Order of two Bloch levels at U in an orthorhombic lattice with space group Pmmm

A particle in the infinite continuum has H = −∇² + V, with

V = 0.4 C₁ − 0.4 C₂ − 0.3 C₃
C₁ = cos y
C₂ = cos x cos y
C₃ = cos y cos z

The coordinates are the phases bᵢ·r of the cell's reciprocal basis, so ∇² = ∂x² + 1.5∂y² + 2∂z², with energies in units of ħ²b₁²/2m. Reciprocal vectors G = (h, j, l) have integer entries, and |G|² = h² + 1.5j² + 2l².

At Bloch vector k = (1/2, 0, 1/2), sector A is even under (x, y, z) → (x, −y, z), and odd under (−x, y, z) and (x, y, −z). Sector B is even under (x, −y, z), (−x, y, −z) and (x, y, −z). Bound their lowest levels, E_A and E_B, and Δ = E_B − E_A.

Bounds are rounded outwards (lower ones down, upper ones up). Percentages, and bounds on Δ for this V, come from the printed numbers.

Term by term, V ≥ v = −(0.4×1 + 0.4×1 + 0.3×1) = −1.1.

Sector A has symmetrized waves of kinetic energy 0.75, 2.25, 2.75, …, of which nine are needed.

function | kinetic energy t | mean square
f₁ = sin(x/2) sin(z/2) | 0.75 | 1/4
f₂ = sin(x/2) cos y sin(z/2) | 2.25 | 1/8
f₃ = sin(3x/2) sin(z/2) | 2.75 | 1/4
f₄ = sin(3x/2) cos y sin(z/2) | 4.25 | 1/8
f₅ = sin(x/2) sin(3z/2) | 4.75 | 1/4
f₆ = sin(x/2) cos y sin(3z/2) | 6.25 | 1/8
f₇ = sin(x/2) cos 2y sin(z/2) | 6.75 | 1/8
f₈ = sin(3x/2) cos 2y sin(z/2) | 8.75 | 1/8
f₉ = sin(x/2) cos 2y sin(3z/2) | 10.75 | 1/8

C₁f₁ = f₂
C₂f₁ = −(1/2) f₂ + (1/2) f₄
C₃f₁ = −(1/2) f₂ + (1/2) f₆
Vf₁ = 0.75 f₂ − 0.2 f₄ − 0.15 f₆
C₁f₂ = (1/2) f₁ + (1/2) f₇
C₂f₂ = −(1/4) f₁ + (1/4) f₃ − (1/4) f₇ + (1/4) f₈
C₃f₂ = −(1/4) f₁ + (1/4) f₅ − (1/4) f₇ + (1/4) f₉
Vf₂ = 0.375 f₁ − 0.1 f₃ − 0.075 f₅ + 0.375 f₇ − 0.1 f₈ − 0.075 f₉

So f₁ has energy θ = 0.75, and squared couplings (after normalization) w₂ = 0.75²/2 = 0.28125, w₄ = 0.2²/2 = 0.02 and w₆ = 0.15²/2 = 0.01125. Orthogonal to f₁ and f₂, H ≥ t + v ≥ 2.75 − 1.1 = 1.65. So E = 0.567 is a lower bound if the Schur complement of H − E on f₁ and f₂ is nonnegative. Each other function lowers that by at most the product of its couplings over t + v − E, which leaves 1/4 × [[a, b], [b, c]], with
a = 0.183 − 0.02/2.583 − 0.01125/4.583 ≥ 0.1728
c = 0.8415 − 0.01/1.083 − 0.005625/3.083 − 0.0703125/5.083 − 0.005/7.083 − 0.0028125/9.083 ≥ 0.8155
b = 0.375
As a > 0 and ac ≥ b², E_A ≥ 0.567. From above, f₁ + u f₂ has energy (0.75 + 0.75 u + 1.125 u²)/(1 + 0.5 u²), and u = −0.45 gives E_A ≤ 0.582.

Sector B starts at t = 0.75, 2.25, 2.75, …, of which eleven are needed.

function | t | mean square
g₁ = cos(x/2) cos(z/2) | 0.75 | 1/4
g₂ = cos(x/2) cos y cos(z/2) | 2.25 | 1/8
g₃ = cos(3x/2) cos(z/2) | 2.75 | 1/4
g₄ = cos(3x/2) cos y cos(z/2) | 4.25 | 1/8
g₅ = cos(x/2) cos y cos(3z/2) | 6.25 | 1/8
g₆ = cos(5x/2) cos(z/2) | 6.75 | 1/4
g₇ = cos(3x/2) cos(3z/2) | 6.75 | 1/4
g₈ = cos(x/2) cos 2y cos(z/2) | 6.75 | 1/8
g₉ = cos(3x/2) cos 2y cos(z/2) | 8.75 | 1/8
g₁₀ = cos(5x/2) cos 2y cos(z/2) | 12.75 | 1/8
g₁₁ = cos(3x/2) cos 2y cos(3z/2) | 12.75 | 1/8

C₁g₁ = g₂
C₂g₁ = (1/2) g₂ + (1/2) g₄
C₃g₁ = (1/2) g₂ + (1/2) g₅
Vg₁ = 0.05 g₂ − 0.2 g₄ − 0.15 g₅
C₁g₄ = (1/2) g₃ + (1/2) g₉
C₂g₄ = (1/4) g₁ + (1/4) g₆ + (1/4) g₈ + (1/4) g₁₀
C₃g₄ = (1/4) g₃ + (1/4) g₇ + (1/4) g₉ + (1/4) g₁₁
Vg₄ = −0.1 g₁ + 0.125 g₃ − 0.1 g₆ − 0.075 g₇ − 0.1 g₈ + 0.125 g₉ − 0.1 g₁₀ − 0.075 g₁₁

Here θ = 0.75, and w₂ = 0.05²/2 = 0.00125, w₄ = 0.2²/2 = 0.02 and w₅ = 0.15²/2 = 0.01125. Keeping g₁ and g₄, with E = 0.7386 below 2.25 − 1.1:
a = 0.0114 − 0.00125/0.4114 − 0.01125/4.4114 ≥ 0.00581
c = 1.7557 − 0.015625/0.9114 − 0.020625/4.9114 − 0.0078125/6.9114 − 0.0078125/10.9114 ≥ 1.73251
b = −0.1
As a > 0 and ac ≥ b², E_B ≥ 0.7386. From above, g₁ + u g₄ has energy (0.75 − 0.2 u + 2.125 u²)/(1 + 0.5 u²), and u = 0.057 gives E_B ≤ 0.7443.

So far 0.1566 ≤ Δ ≤ 0.1773, which already puts A lower. Now let P project on a sector's n functions of least kinetic energy, listed above or not. Ritz's upper bound ignores the rest. Schur's lower bound keeps the couplings to them, but lowers V to −1.1 among them. Aronszajn's lowers W = V + 1.1 ≥ 0 to WP(PWP)⁻¹PW, and also bounds the second level, which Temple's inequality needs.

sector | n | Ritz (upper) | Schur | Aronszajn | Temple | (upper − best lower)/splitting | time
A | 1 | 0.75 | 0.37 | 0.45 | 0.40 | 175% | 8 ms
A | 3 | 0.581 | 0.567 | 0.568 | 0.554 | 7.6% | 10 ms
A | 9 | 0.57046 | 0.57010 | 0.57010 | 0.56891 | 0.21% | 8 ms
A | 22 | 0.5701437 | 0.5701423 | 0.5701423 | 0.5701319 | 0.00082% | 9 ms
B | 1 | 0.750 | 0.736 | 0.736 | 0.669 | 8.2% | 5 ms
B | 3 | 0.750 | 0.738 | 0.738 | 0.727 | 7.0% | 6 ms
B | 9 | 0.741348 | 0.741332 | 0.741333 | 0.741265 | 0.0088% | 8 ms
B | 22 | 0.74133471 | 0.74133457 | 0.74133457 | 0.74133313 | 8.2×10⁻⁵% | 10 ms

Hence 0.17119087 ≤ Δ ≤ 0.17119241, and A is lower. Among all the levels at this k (uncertified), E_A is band 1 and E_B is band 4.

First-order perturbation theory gives Δ = 0, missing the splitting. Second order gives 0.75 − 0.28125/1.5 − 0.02/3.5 − 0.01125/5.5 ≈ 0.554740 for A, which is provably too low, by about 9.0% of |Δ|. For B it gives 0.75 − 0.00125/1.5 − 0.02/3.5 − 0.01125/5.5 ≈ 0.741407, which is provably too high, by about 0.042% of |Δ|.

With λV in place of V, the two unrounded second-order sums predict Δ ≈ 0.1867 λ².

λ | predicted | certified Δ
−1 | 0.187 | [0.171, 0.172]
0.25 | 0.0117 | [0.0115, 0.0116]
0.5 | 0.0467 | [0.0455, 0.0456]
1 | 0.187 | [0.171, 0.172]
2 | 0.747 | [0.575, 0.576]
4 | 2.99 | [1.63, 1.64]